Rabi-coupled bosons on the square lattice at filling 1

Each site of the infinite square lattice holds any number of bosons a and b, with n = n_a + n_b. A site has 4 neighbours.
H = −Σ_⟨ij⟩ K_ij + Σ u_i, with K_ij = a_i†a_j + b_i†b_j + h.c. and u = 8n_a(n_a − 1) + 8n_b(n_b − 1) + 32n_a n_b − 2(a†b + b†a).
Bound e, the lowest energy per site at mean density ⟨n⟩ = 1.

Bounds and percentage ranges are rounded outwards (lower ends down, upper ends up). Gaps and other percentages come from the printed numbers.

Anderson's bound writes H as a sum of overlapping cluster Hamiltonians h, each at least its lowest level. Single bonds need no chemical potential here. Each h conserves N = Σ n, so small N can be diagonalized (levels at or near the minimum are rounded down, to certified floors). For the tail of large N, h is bounded by a sum of one-site floors, since ±K_ij ≤ n_i + n_j, and minimizing over the composition, with a†b + b†a ≤ n, gives u ≥ 8n² − 10n.
A bond has h = −K₁₂ + ¼(u₁ + u₂). On |b, b⟩, |a, b⟩, |a, a⟩, |b², 0⟩, |ab, 0⟩, |a², 0⟩ (symmetrized) it is [0, −½√2, 0, −2, 0, 0; −½√2, 0, −½√2, 0, −2, 0; 0, −½√2, 0, 0, 0, −2; −2, 0, 0, 4, −½√2, 0; 0, −2, 0, −½√2, 8, −½√2; 0, 0, −2, 0, −½√2, 4]. For N = 0…2 the lowest levels are 0, −1.5, −1.6561. For whole n the floor is 2n² − 3.5n ≥ 2n − 3.5 on each end, so h ≥ 2N − 7, which is at least −1 from N = 3 on. So e ≥ 2 × (−1.6561) ≥ −3.313.

For the star of bonds around a site, let h be 0.73u − 4.8n at the centre, plus the mean of 0.27u − 0.47n − 2K over its 4 neighbours. For N = 0…10 the lowest levels are 0, −6.422, −7.005, −7.446, −7.739, −7.8512, −7.249, −6.432, −5.427, −4.22, −2.701. For whole n the floor is 5.84n² − 14.1n ≥ 1.4n − 9.66 on the centre and 0.54n² − 1.2925n ≥ 1.4n − 3.225 on each of 4 tips, so h ≥ 1.4N − 22.56, which is at least −7.16 from N = 11 on. The stars add up to H with u replaced by u − 5.27n, so e ≥ 5.27 − 7.8512 ≥ −2.582.

Trial states bound e from above. The best Gutzwiller product of one-site states that was found has probabilities P(0), P(1), … ≈ 0.025, 0.950, 0.025, <0.001, … with |⟨a⟩| = 0.26 and |⟨b⟩| = 0.26. From its unrounded amplitudes, on-site energy −1.501 and hopping −0.523 give e ≤ −2.024. Products of clusters of 2 sites, holding 1/4 of the bonds, give −2.097. Those of 3 sites, holding 1/3 of the bonds, give −2.124. A pair gas starts from n = 1 everywhere, each site in its lowest state, with energy −2. Exciting a bond to the normalized first-order correction to its two sites costs Δ = 352/17, with matrix element τ = 1.940. Let ψ be the square root of a distribution that excites disjoint bonds with weight y² each, y = 0.089. As ψ ≥ 0 and no off-diagonal element of H is positive, other hops can be dropped, and a bond that is excited with probability w adds at most w(Δ − 2τ/y). The monomer–dimer recursion gives w ≥ 0.007508. With 2 bonds per site that adds at most −0.343, so e ≤ −2.343.

In the table, a cluster's bonds first have equal weights within a class, each with its share of its ends. Then each u, n and bond gets its own weight. The chemical potential is optimized for every entry. Sectors up to the listed N are certified one by one, on symmetric states, which hold the lowest level by Perron–Frobenius. Gaps from the reweighted bounds to −2.343 are relative to T = 0.655, the size of the retained hopping energy in the pair gas.
clusters | sites | N ≤ | states in the largest sector | e ≥ (equal) | e ≥ (reweighted) | gap | seconds
bonds | 2 | 18 | 670 | −3.313 | −3.313 | 148% | 0.3
pairs of adjacent bonds | 3 | 6 | 246 | −2.963 | −2.897 | 85% | 0.2
4-rings | 4 | 8 | 939 | −2.777 | −2.777 | 66% | 0.2
stars | 5 | 11 | 10390 | −2.651 | −2.582 | 36% | 2

Once averaged over the lattice's symmetries, a state has the same ⟨n⟩, ⟨u⟩ and ⟨K⟩ throughout each class, and reweighting exploits that. The optimum of the equally weighted stars has these uncertified averages:
part | averages | its best share of the class's u or K
α: 1 site of degree 4 | ⟨n⟩ = 1.00, ⟨u⟩ = −0.98 | 0.73
β: 4 sites of degree 1 | ⟨n⟩ = 1.00, ⟨u⟩ = −1.51 | 0.27
4 bonds α–β | ⟨K⟩ = 0.70 | 1.00
After reweighting, ⟨u⟩ = −1.20 on sites and ⟨K⟩ = 0.69 on bonds. Leaving the weights of n or of u unoptimized gives −2.606 or −2.651. With all weights free, also making equivalent sites agree on every P(n) up to n = 4 gives −2.579. At the reweighted optimum (−2.582) the 5-site cluster has N = 5. Thus −2.579 ≤ e ≤ −2.343, and the Gutzwiller bound is too high by 48% to 85% of T.

With the hopping scaled by s, using reweighted stars:
s | e ≥ | Gutzwiller e ≤
1/4 | −2.027 | −2.000
1/2 | −2.118 | −2.000
3/4 | −2.296 | −2.000
5/4 | −2.988 | −2.287
3/2 | −3.510 | −2.733
2 | −4.824 | −3.931
As e is concave in s, the true hopping energy at s = 1 is at least (−3.51 + 2.343)/0.5 = −2.334 and at most (−2.343 + 2.118)/0.5 = −0.45.